Contact wells on a line

(a) A particle on the line has H = −d²/dx² − Σgᵢδ(x − xᵢ) (ħ²/2m = 1), with g = (−3, 3/2, −2, 1) at the points 0, 2, 4, 5. Enclose the lowest energy E₀.
(b) As in (a), with g = (−3, 3/2, −2, 2).
(c) As in (a), with g = (−3, 3/2, −2, 3).

Bounds are rounded outwards (lower ones down, upper ones up). Gaps and percentages come from the rounded numbers as printed.

(a) At fixed values v on the wells, the least ∫(ψ′² + κ²ψ²) is κv·Mv. A stretch of length L adds coth κL to M's diagonal at both ends and −1/sinh κL between them, and a half-line adds 1. So E₀ ≥ −κ² exactly when κM − diag g ≥ 0, and as no off-diagonal entry is positive it is enough that κ(Mv)ᵢ ≥ gᵢvᵢ for one positive v. Rational e^κ makes M rational.

κ = ln 3 gives (coth, 1/sinh) = (5/4, 3/4) for L = 1 and (41/40, 9/40) for L = 2. With v = (1, 1, 1, 1),
  (9/5) ln 3 ≥ −3, as (Mv)₁ = 81/40 − 9/40 = 9/5
  (8/5) ln 3 ≥ 3/2, as (Mv)₂ = −9/40 + 41/20 − 9/40 = 8/5
  (13/10) ln 3 ≥ −2, as (Mv)₃ = −9/40 + 91/40 − 3/4 = 13/10
  (3/2) ln 3 ≥ 1, as (Mv)₄ = −3/4 + 9/4 = 3/2
so E₀ ≥ −ln²3 > −1.207.

κ = ln(11/5) gives (coth, 1/sinh) = (73/48, 55/48) for L = 1 and (7633/7008, 3025/7008) for L = 2. With v = (1, 4, 1, 1),
  (847/2336) ln(11/5) ≥ −3, as (Mv)₁ = 14641/7008 − 3025/1752 = 847/2336
  (9169/1168) ln(11/5) ≥ 6, as (Mv)₂ = −3025/7008 + 7633/876 − 3025/7008 = 9169/1168
  −(613/2336) ln(11/5) ≥ −2, as (Mv)₃ = −3025/1752 + 6097/2336 − 55/48 = −613/2336
  (11/8) ln(11/5) ≥ 1, as (Mv)₄ = −55/48 + 121/48 = 11/8
so E₀ ≥ −ln²(11/5) > −0.622.

κ = ln 2 gives (coth, 1/sinh) = (5/3, 4/3) for L = 1 and (17/15, 8/15) for L = 2. Then v = (1, 9, 1, 1) has Mv = (−8/3, 58/3, −10/3, 4/3), and κv·Mv = (−8/3 + 174 − 10/3 + 4/3) ln 2 < −3 + 243/2 − 2 + 1 = Σgv². So E₀ ≤ −ln²2 < −0.480.

So −0.622 ≤ E₀ ≤ −0.480, a gap of 29% of |E₀|. Numerically (uncertified) E₀ ≈ −0.4854. On the same scale the lower bounds −1.207 and −0.622 miss it by 149% and 28%, and the upper by 1.1%.

(b) κ = ln 4 gives (coth, 1/sinh) = (17/15, 8/15) for L = 1 and (257/255, 32/255) for L = 2. With v = (1, 1, 1, 1),
  (32/17) ln 4 ≥ −3, as (Mv)₁ = 512/255 − 32/255 = 32/17
  (30/17) ln 4 ≥ 3/2, as (Mv)₂ = −32/255 + 514/255 − 32/255 = 30/17
  (126/85) ln 4 ≥ −2, as (Mv)₃ = −32/255 + 182/85 − 8/15 = 126/85
  (8/5) ln 4 ≥ 2, as (Mv)₄ = −8/15 + 32/15 = 8/5
so E₀ ≥ −ln²4 > −1.922.

κ = ln(8/3) gives (coth, 1/sinh) = (73/55, 48/55) for L = 1 and (4177/4015, 1152/4015) for L = 2. With v = (1, 2, 2, 8),
  (5888/4015) ln(8/3) ≥ −3, as (Mv)₁ = 8192/4015 − 2304/4015 = 5888/4015
  (13252/4015) ln(8/3) ≥ 3, as (Mv)₂ = −1152/4015 + 16708/4015 − 2304/4015 = 13252/4015
  −(11324/4015) ln(8/3) ≥ −4, as (Mv)₃ = −2304/4015 + 19012/4015 − 384/55 = −11324/4015
  (928/55) ln(8/3) ≥ 16, as (Mv)₄ = −96/55 + 1024/55 = 928/55
so E₀ ≥ −ln²(8/3) > −0.963.

κ = ln(5/2) gives (coth, 1/sinh) = (29/21, 20/21) for L = 1 and (641/609, 200/609) for L = 2. Then v = (0, 1, 1, 4) has Mv = (−200/609, 1082/609, −346/203, 60/7), and κv·Mv = (1082/609 − 346/203 + 240/7) ln(5/2) < 3/2 − 2 + 32 = Σgv². So E₀ ≤ −ln²(5/2) < −0.839.

So −0.963 ≤ E₀ ≤ −0.839, a gap of 15% of |E₀|. Numerically (uncertified) E₀ ≈ −0.8481. On the same scale the lower bounds −1.922 and −0.963 miss it by 127% and 14%, and the upper by 1.1%.

(c) κ = ln 6 gives (coth, 1/sinh) = (37/35, 12/35) for L = 1 and (1297/1295, 72/1295) for L = 2. With v = (1, 1, 1, 1),
  (72/37) ln 6 ≥ −3, as (Mv)₁ = 2592/1295 − 72/1295 = 72/37
  (70/37) ln 6 ≥ 3/2, as (Mv)₂ = −72/1295 + 2594/1295 − 72/1295 = 70/37
  (430/259) ln 6 ≥ −2, as (Mv)₃ = −72/1295 + 2666/1295 − 12/35 = 430/259
  (12/7) ln 6 ≥ 3, as (Mv)₄ = −12/35 + 72/35 = 12/7
so E₀ ≥ −ln²6 > −3.22.

κ = ln(9/2) gives (coth, 1/sinh) = (85/77, 36/77) for L = 1 and (6577/6545, 648/6545) for L = 2. With v = (1, 1, 1, 5),
  (162/85) ln(9/2) ≥ −3, as (Mv)₁ = 13122/6545 − 648/6545 = 162/85
  (154/85) ln(9/2) ≥ 3/2, as (Mv)₂ = −648/6545 + 13154/6545 − 648/6545 = 154/85
  −(2146/6545) ln(9/2) ≥ −2, as (Mv)₃ = −648/6545 + 13802/6545 − 180/77 = −2146/6545
  (774/77) ln(9/2) ≥ 15, as (Mv)₄ = −36/77 + 810/77 = 774/77
so E₀ ≥ −ln²(9/2) > −2.27.

κ = ln 4 gives (coth, 1/sinh) = (17/15, 8/15) for L = 1 and (257/255, 32/255) for L = 2. Then v = (0, 0, 0, 1) has Mv = (0, 0, −8/15, 32/15), and κv·Mv = (32/15) ln 4 < 3 = Σgv². So E₀ ≤ −ln²4 < −1.92.

So −2.27 ≤ E₀ ≤ −1.92, a gap of 16% of |E₀|. Numerically (uncertified) E₀ ≈ −2.154. On the same scale the lower bounds −3.22 and −2.27 miss it by 49% and 5.4%, and the upper by 11%.